Zero-range trimers of two neutrons in a spin singlet and a ²⁰C core

Two neutrons in a spin singlet and a ²⁰C core are at rest in the continuum, with orbital angular momentum L = 0. Units are MeV and fm, with ħ²/2m = 20.74 and 1.04. The n–²⁰C and n–n pairs have zero-range s-wave forces, which act only while the third particle's wave number q is below Λ = 2. The scattering length is a₁ = −3, −10, −100, ∞, 50, 15 or 6 for the first, with a₂ = −18.7. Enclose the trimers' energies E = −B.

Bounds and ranges are rounded outwards (lower ends down, upper ends up), with λ and each entry of Schur's maximum rounded up. Percentage excesses come from the printed bounds.

Counting levels. Below the dimer threshold, the number of levels under −B equals the number of eigenvalues above 1 of the Skorniakov–Ter-Martirosian kernel K(q, q′) on 0 < q < Λ (Birman–Schwinger). With k = ħ²/2m, a pair ij and its spectator l have kinetic energy κp² + νq², where κ = kᵢ + kⱼ and ν = kₗ + kᵢkⱼ/κ, and d(q) is the pair's inverse scattering amplitude. Passing a particle k from a pair κ to a pair κ′ contributes w/(π sin φ) times the Legendre function Q₀(z) = artanh(1/z), where sin φ = k/√(κκ′) and w counts the exchanges:
n–²⁰C has κ = 21.78 and ν ≈ 21.73, so d₁(q) = √(0.9977q² + 0.04591B) − 1/a₁;
n–n has κ = 41.48 and ν = 11.41, so d₂(q) = √(0.2751q² + 0.02411B) − 1/a₂;
w = 1 and sin φ ≈ 0.04775 give K₁₁ ≈ 6.666 Q₀[(21.78q² + 21.78q′² + B)/(2.08qq′)]/√(d₁(q) d₁(q′));
w = √2 and sin φ ≈ 0.6900 give K₁₂ ≈ 0.6524 Q₀[(41.48q² + 21.78q′² + B)/(41.48qq′)]/√(d₁(q) d₂(q′)).
K is symmetric, and its other blocks vanish. These decimals are rounded, and everything is calculated from the unrounded κ, ν and sin φ.

Scale invariance. At B = 1/a = 0 and without the cut-off, each block multiplies q^(is − 1/2) by 2w sinh(φs)/[s sin 2φ cosh(πs/2)], with q measured in units of √κ. At s = 0 these form the matrix [1.0015, 2.1563; 2.1563, 0], whose top eigenvalue is at most λ = 2.715. It falls to 1 at s₀ ∈ [1.11729, 1.11730], so when every a is infinite there is an Efimov tower, with energy ratios tending to exp(2π/s₀) ≈ 276.9. Since Q₀ is positive and falls as B grows, Schur's test rules out levels below −B if d(q) ≥ λq√(ν/κ) for all q < Λ. Take a₁ = −100. The worst q is Λ, so B ≤ max of κ(λΛ√(ν/κ) + 1/a)² − νΛ², that is of 552 and 279.

Sharper tests. A trace of K² or K⁴ below 1 also excludes levels. For two-sided bounds, K is interpolated at n Gauss points on each of about 6 panels (more at shallower depths). Analyticity bounds the error in the Hilbert–Schmidt norm by a δ ∝ 3⁻ⁿ, and no eigenvalue moves by more. For the lowest level:
test | B ≥ | B ≤ | its excess over the best lower bound | time
Schur's test | – | 552 | 13260% | <0.01 s
tr K² < 1 | – | 7.58 | 83% | 0.06 s
tr K⁴ < 1 | – | 4.73 | 14% | 0.08 s
n = 7, δ ≈ 0.068 | 1.9 | 5.9 | 43% | 0.1 s
n = 10, δ ≈ 0.0025 | 4.07 | 4.19 | 1.4% | 0.1 s
n = 14, δ ≈ 3.1×10⁻⁵ | 4.1310 | 4.1324 | 0.017% | 0.1 s
n = 19, δ ≈ 1.3×10⁻⁷ | 4.131684 | 4.131699 | 0.00036% | 0.2 s
At that level K's largest eigenvalues in size are about 1.000, −0.619, 0.189, −0.125 and 0.038; all but the 1 are slack in the traces. The leading eigenvector is 62% n–²⁰C and 38% n–n. As the depth below threshold shrinks, the three highest eigenvalues rise (uncertified; the trace runs over all, unrounded):
depth | first | second | third | tr K²
400 | 0.0438 | 0.00021 | 1.5×10⁻⁶ | 0.002675
40 | 0.3843 | 0.0228 | 0.00177 | 0.2045
4 | 1.008 | 0.1925 | 0.0395 | 1.461
0.4 | 1.460 | 0.4797 | 0.1541 | 3.296
0.04 | 1.683 | 0.7301 | 0.3022 | 4.747
0.0004 | 1.778 | 0.9181 | 0.4777 | 5.802
4×10⁻⁶ | 1.781 | 0.9281 | 0.4954 | 5.882

The spectrum, with n = 19 (14 for the last column) and up to five levels. Depths are measured from the threshold.
a₁ | threshold B | depths of the levels | any other is shallower than
−3 | 0 | [1.320, 1.321] | 9×10⁻⁸
−10 | 0 | [3.185, 3.186] | 9×10⁻⁸
−100 | 0 | [4.131, 4.132] | 9×10⁻⁸
∞ | 0 | [4.245, 4.246]; [0.001455, 0.001457] | 9×10⁻⁸
50 | 0.008712 | [4.468, 4.469]; [0.008370, 0.008372] | 9×10⁻⁷
15 | 0.09680 | [4.951, 4.952]; [0.006781, 0.006782] | 1×10⁻⁵
6 | 0.6050 | [5.802, 5.803] | 6×10⁻⁵
At a₁ = −3, −10 and −100 the trimer is Borromean, as no pair binds.